Josephson array at offset charge 1/3 on the hexagonal close-packed lattice: moment bootstrap

On the infinite hexagonal close-packed lattice, each site has a phase θ and an integer charge n = −i∂/∂θ. A site has 6 in-plane bonds and 6 interlayer bonds. With ν = n − 1/3 and θ_ij = θ_i − θ_j,
H = ½ Σ ν_i² − (1/8) Σ_in-plane cos θ_ij − (1/8) Σ_interlayer cos θ_ij.
Bound the ground-state energy per site, e.

Bounds and proved ranges are rounded outwards (lower ends down, upper ends up). Gaps come from the rounded bounds.

A first lower bound is an uncertainty relation. Let C + iS = (1/8) Σ_in-plane exp i(θ − θ_j) + (1/8) Σ_interlayer exp i(θ − θ_j) around a site, so that C² + S² ≤ 9/4. For A = ν − i(1/2)S, A†A ≥ 0 reads ν² ≥ ½C − ¼S². A site's energy is at least ½ν² − ½C ≥ (1/8)C² − ¼C − 9/32, so e ≥ −13/32. Using instead ν² ≥ 1/9 and C ≤ 3/2 gives −25/36.

Trial states give the upper bounds −0.196 from a mean-field product with ⟨n⟩ = 0.34 and |⟨exp iθ⟩| = 0.74; −0.197 from a product of clusters of 4 sites.

The bootstrap works with the moments of a large periodic lattice's ground state, which stays a ground state when averaged over the space group, complex conjugation and the global phase. Let 1 be a neighbour of site 0 across an in-plane bond and 2 be a neighbour across an interlayer bond, with a prime for another such neighbour, and average over the choices. Products are Weyl-ordered. Then
e = ½⟨ν²⟩ − (3/8)⟨cos(θ₀ − θ₁)⟩ − (3/8)⟨cos(θ₀ − θ₂)⟩.
Minimizing this under constraints that the ground state obeys gives a lower bound. For any operators O, the matrix ⟨O†O′⟩ is positive (positivity), and ⟨[H, O]⟩ = 0 (stationarity). As no O can lower the energy, the matrix G(O, O′) = ½⟨O†[H, O′] + O′†[H, O]⟩ is positive too (stability). For example,
⟨[H, ν₀ exp i(θ₀ − θ₁)]⟩ = −1/16 − (5/16)⟨cos(θ₁ − θ₁′)⟩ − (3/8)⟨cos(θ₁ − θ₂)⟩ − ⟨ν₀ν₁ cos(θ₀ − θ₁)⟩ + ⟨ν₀² cos(θ₀ − θ₁)⟩ + (1/16)⟨cos(2θ₀ − 2θ₁)⟩ + (5/16)⟨cos(2θ₀ − θ₁ − θ₁′)⟩ + (3/8)⟨cos(2θ₀ − θ₁ − θ₂)⟩ = 0
⟨[H, ν₀ exp i(θ₀ − θ₂)]⟩ = −1/16 − (3/8)⟨cos(θ₁ − θ₂)⟩ − (5/16)⟨cos(θ₂ − θ₂′)⟩ − ⟨ν₀ν₂ cos(θ₀ − θ₂)⟩ + ⟨ν₀² cos(θ₀ − θ₂)⟩ + (1/16)⟨cos(2θ₀ − 2θ₂)⟩ + (3/8)⟨cos(2θ₀ − θ₁ − θ₂)⟩ + (5/16)⟨cos(2θ₀ − θ₂ − θ₂′)⟩ = 0
G(exp(iθ), exp(iθ)) = 1/2 + ⟨ν⟩
G(exp(−iθ), exp(−iθ)) = 1/2 − ⟨ν⟩
G(exp i(θ₀ − θ₁), exp i(θ₀ − θ₁)) = 1

The first rung is positivity for the operators 1, ν₀, and ν_j and exp ±iθ_0j for the 12 neighbours j of site 0. Later rungs add stationarity and stability, which grow with the moments in use, and these groups of operators (not counting any that the first rung has):
phases (13 operators): exp iθ within one step
doubles (24 operators): exp 2iθ_ij on bonds at site 0
kicks (148 operators): exp iθ_i times 1, ν_i, ν_j or exp iθ_ij, and adjoints, on the same bonds
currents (48 operators): ν_i exp ±iθ_ij there
integers: ⟨O†N(N − 1)O′⟩ is positive for phase factors O, as N = n₀ or n₀ + n_j is a whole number
Each dual certificate is checked in interval arithmetic. Its residual is controlled by a priori bounds from ⟨ν²⟩ ≤ 1.7, which holds because e is at most the energy of n = 0.

Each row keeps the earlier constraints. Where there was a choice, the first column shows the gap that each candidate would leave, and the best was taken. Gaps to −0.197 are relative to the best trial state's gain over the state n = 0, which is 1/18 + 0.197 ≈ 0.253.
gap if added | added | moments | largest matrix | e ≥ | gap | seconds (other candidates excluded)
– | first rung | 45 | 38 | −0.302 | 42% | 0.03
phases 42%, doubles 28%, kicks 20%, currents 20%, integers 42%, stationarity 42%, stability 42% | kicks | 198 | 74 | −0.247 | 20% | 0.4
phases 20%, doubles 20%, currents 20%, integers 20%, stationarity 19%, stability 20% | stationarity | 198 | 74 | −0.246 | 19% | 0.4
phases 19%, doubles 19%, currents 18%, integers 19%, stability 19% | currents | 236 | 86 | −0.243 | 18% | 0.7
phases 18%, doubles 17%, integers 18%, stability 18% | doubles | 278 | 110 | −0.241 | 17% | 0.9
phases 17%, integers 17%, stability 17% | integers | 678 | 110 | −0.239 | 17% | 2
phases 17%, stability 17% | phases | 678 | 110 | −0.239 | 17% | 1
– | stability | 722 | 110 | −0.239 | 17% | 2
The last rung has 39 stationarity equations. Its gap is 19% without currents, 18% without doubles and still 17% without any one of integers, stationarity, stability, phases or kicks.

Some optimal moments of the first and last rungs follow. They are uncertified, and quantities at an optimum use their unrounded values. Extremizing a moment on the last rung, with the energy held below the best trial state's, proves a range for it. A dash marks a first-rung moment that isn't in e.
moment | first rung | last rung | proved range
⟨ν⟩ | – | −0.01 | −0.15 to 0.15
⟨ν²⟩ | 0.31 | 0.43 | 0.34 to 0.60
⟨cos(θ₀ − θ₁)⟩ | 0.61 | 0.60 | 0.46 to 0.67
⟨cos(θ₀ − θ₂)⟩ | 0.61 | 0.60 | 0.44 to 0.67
⟨ν₀ν₁⟩ | – | −0.04 | −0.13 to 0.09
⟨cos(2θ₀ − 2θ₁)⟩ | – | 0.13 | 0.008 to 0.19
The mean charge ⟨n⟩ = ⟨ν⟩ + 1/3 is strictly between 0 and 1, which excludes a Mott insulator of integer filling. In all, −0.239 ≤ e ≤ −0.197. Fitted to the last rung's moments, the operator A ≈ ν₀ + 0.0068 − 0.12i Σ_in-plane sin θ_0j − 0.12i Σ_interlayer sin θ_0j + 0.0089i Σ_in-plane sin 2θ_0j + 0.0093i Σ_interlayer sin 2θ_0j has ⟨A†A⟩ = 0.0011 before rounding, against 0.43 for its first term alone, so its square is a nearly tight constraint.

With kicks, stationarity, currents, doubles and integers added, at other Josephson couplings:
factor | e ≥ | trial state's e | ⟨ν⟩
1/4 | 0.039 | 0.051 | −0.34 to 0.02
1/2 | −0.037 | −0.011 | −0.29 to 0.20
2 | −0.738 | −0.699 | −0.28 to 0.28
4 | −1.888 | −1.813 | −0.39 to 0.39